Boundary terms in a cluster bound for the t–J–V model on the rectangular lattice at n = 1/2

Spin-½ electrons move on an infinite two-dimensional lattice, and the operators c are projected so that no site is doubly occupied. The bond vectors, in the lattice basis, are of two types:
  α (chains): (1,0), with t = 1, V = 0.5, J = 0.4
  β (between chains): (0,1), with t = 0.7, V = 0.35, J = 0.2
Each site has four bonds.

  H = Σ_bonds [−t T_ij + V n_i n_j + J(S_i·S_j − (1/4) n_i n_j)],

with T_ij = Σ_σ (c†_iσ c_jσ + h.c.), n_i = n_i↑ + n_i↓ and S_i the spin at i. There are n = 1/2 electrons per site, and e is the ground-state energy per site.

Take the cluster 00 01 02 10 11 12 21, with sites numbered 1 to 7 in that order. Sites are named by position, so 10 is the site at (1,0). Which equalities between the means of equivalent operators raise its lower bound on e most, starting from equal weights?

Bounds are rounded outwards (lower ones down, upper ones up). Gaps and percentages come from the printed numbers.

Averaging a ground state over the lattice's symmetries keeps its energy and gives equivalent terms equal means. So if a cluster operator h has the same total coefficient, for each type of term, as one cell of H − μ Σ n_i, then e − 0.5μ = ⟨h⟩, which is at least the lowest level λ of h over all sectors of particle number and Sᶻ. Each bound has its own best μ, and a cluster's means refer to a mixture of the lowest states of h with the right density. The cluster has the bonds α 14 25 36 57, β 12 23 45 56. Equal weights give
  h = −0.25(T_14 + T_25 + T_36 + T_57) − 0.175(T_12 + T_23 + T_45 + T_56) + 0.1(S_1·S_4 + S_2·S_5 + S_3·S_6 + S_5·S_7) + 0.1(n_1 n_4 + n_2 n_5 + n_3 n_6 + n_5 n_7) + 0.05(S_1·S_2 + S_2·S_3 + S_4·S_5 + S_5·S_6) + 0.075(n_1 n_2 + n_2 n_3 + n_4 n_5 + n_5 n_6) − μ[(1/7)(n_1 + n_2 + n_3 + n_4 + n_5 + n_6 + n_7)],
and e ≥ −0.9457 at μ ≈ 0.48. The largest sector has 210 states. Some of the means that should agree are (uncertified)
  T_14 0.849, T_25 0.593, T_57 0.644;
  S_1·S_4 −0.049, S_2·S_5 −0.061, S_5·S_7 −0.035;
  n_1 n_4 0.071, n_2 n_5 0.126, n_5 n_7 0.151;
  T_12 0.438, T_45 0.355;
  S_1·S_2 −0.063, S_4·S_5 −0.046;
  n_1 0.503, n_2 0.467, n_4 0.502, n_5 0.450, n_7 0.572.

Upper bounds come from trial states. Uncorrelated sites, filled at random, have energy 0.175. A Fermi sea with one fixed spin direction on each site in a doubled cell (a net spin of 0.25 per site, densities that differ by up to 0.20 on equivalent sites) gives e ≤ −0.5493. Separate strips holding 7/8 of the bonds, in matrix-product states of bond dimension 120, give e ≤ −0.6189. A gap is the distance from a lower bound to −0.6189, relative to the energy 0.175 + 0.6189 = 0.7939 gained over the uncorrelated sites.

If operators F and G are equivalent in the lattice, a multiple of F − G may be added to h, and the best one forces ⟨F⟩ = ⟨G⟩. Below, operators are averaged over the permutations generated by (1 3)(4 6). We write S_ij = ½ c†_i σ c_j + h.c. (σ being the Pauli matrices). For the five types of operator whose means disagree most, among simple ones on up to three orbitals, imposing just the most violated relation gives
  T_14 − T_25, with mean 0.256: e ≥ −0.8923;
  T_24 − T_47, with mean 0.207: e ≥ −0.9339;
  n_7 T_14 − n_1 T_57, with mean 0.158: e ≥ −0.9371;
  n_1 T_24 − n_5 T_47, with mean 0.148: e ≥ −0.9361;
  n_7 T_24 − n_2 T_47, with mean 0.147: e ≥ −0.9329.
Each step below makes such trials and keeps the best, reoptimizing all coefficients. An arrow is a translation, and ~ another symmetry.
step | F | G | their sites | ⟨F⟩, ⟨G⟩ before | both after | lower bound | its rise as a share of the starting gap
1 | T_14 | T_25 | 00 10 → 01 11 | 0.849, 0.593 | 0.760 | −0.8923 | 16%
2 | T_25 | T_57 | 01 11 → 11 21 | 0.760, 0.486 | 0.652 | −0.8767 | 4.8%
3 | T_12 | T_45 | 00 01 → 10 11 | 0.504, 0.346 | 0.433 | −0.8687 | 2.4%
4 | n_1 T_24 | n_2 T_15 | 00 01 10 ~ 01 00 11 | 0.178, 0.051 | 0.090 | −0.8612 | 2.3%
5 | n_4 T_25 | n_2 T_14 | 10 01 11 ~ 01 00 10 | 0.356, 0.265 | 0.308 | −0.8572 | 1.2%
6 | T_47 | T_15 | 10 21 → 00 11 | 0.361, 0.264 | 0.279 | −0.8549 | 0.7%
7 | S_7·S_45 | S_4·S_12 | 21 10 11 ~ 10 00 01 | −0.075, −0.145 | −0.106 | −0.8506 | 1.3%
8 | n_7 T_45 | n_4 T_12 | 21 10 11 ~ 10 00 01 | 0.233, 0.149 | 0.198 | −0.8475 | 0.9%
9 | n_5 T_46 | n_2 T_13 | 11 10 12 → 01 00 02 | −0.074, −0.151 | −0.118 | −0.8468 | 0.2%

At step 3 the largest mismatch, 0.221 between T_13 and T_46, would have gained 0.0010, against 0.0080 for the one kept. Steps 4, 5, 6, 7, 8 and 9 bring in operators that h did not contain. Rounded to three decimals, the final certificate, at μ = 0.685, adds to h
  0.484(T_14 − T_25) + 0.195(T_25 − T_57) + 0.258(T_12 − T_45) + 0.085(n_1 T_24 − n_2 T_15) + 0.082(n_4 T_25 − n_2 T_14) + 0.103(T_47 − T_15) + 0.139(S_7·S_45 − S_4·S_12) + 0.066(n_7 T_45 − n_4 T_12) + 0.018(n_5 T_46 − n_2 T_13).
With 0, 1, 2, … electrons the lowest levels are about 0.00, −0.91, −1.152, −1.189, −1.189, −1.176, −1.12, −0.26. The proved minimum gives e ≥ −1.1894 + 0.685 × 0.5 = −0.8469. A separate certificate, not shown, has less rounded coefficients, and its own minimum over all particle numbers gives −0.8468.

Optimizing the weights of H's terms imposes 13 relations and gives −0.8597. Whole families add to that:
family | more relations | lower bound | share of that gap closed
+ S_k·S_ij | 29 | −0.8323 | 11%
+ n_k T_ij | 29 | −0.8424 | 7.2%
+ n_k S_i·S_j | 29 | −0.8438 | 6.6%
+ T_ij | 3 | −0.8443 | 6.4%
+ n_i n_j | 3 | −0.8551 | 1.9%
+ n_k n_i n_j | 10 | −0.8554 | 1.8%
+ S_i·S_j | 3 | −0.8567 | 1.2%
+ the families on up to two orbitals together | 9 | −0.8424 | 7.2%
+ the families on up to three orbitals together | 106 | −0.8174 | 18%
The single families' largest mismatches at the optimized weights are S_1·S_45 −0.091 against S_4·S_12 −0.134; n_5 T_24 0.152 against n_4 T_15 0.055; n_4 S_6·S_7 −0.016 against n_4 S_2·S_6 −0.043; T_24 0.365 against T_15 0.221; n_1 n_5 0.256 against n_4 n_7 0.232; n_1 n_3 n_5 0.127 against n_4 n_6 n_7 0.098; S_4·S_7 −0.032 against S_2·S_4 −0.078.
The last row took 22 s from a warm start, and the nine chosen relations reach 77% of its gain over their starting point.

The gap 0.1985 of the best bound splits among the terms of H by the difference of their uncertified means:
term | coefficient per site | mean in the bound | in the best trial state | part of the gap
T_ij on α bonds | −1 | 0.621 | 0.523 | 0.098
S_i·S_j on α bonds | 0.4 | −0.105 | −0.042 | 0.025
T_ij on β bonds | −0.7 | 0.400 | 0.292 | 0.076
Three smaller terms, not listed, make up −0.0004.

Result: −0.8174 ≤ e ≤ −0.6189, a gap of 25%. The lower bound comes from adding the families on up to three orbitals together, by a separate certificate that is not shown. The best mean-field energy found, −0.5493, is too high by 0.0696 to 0.2681.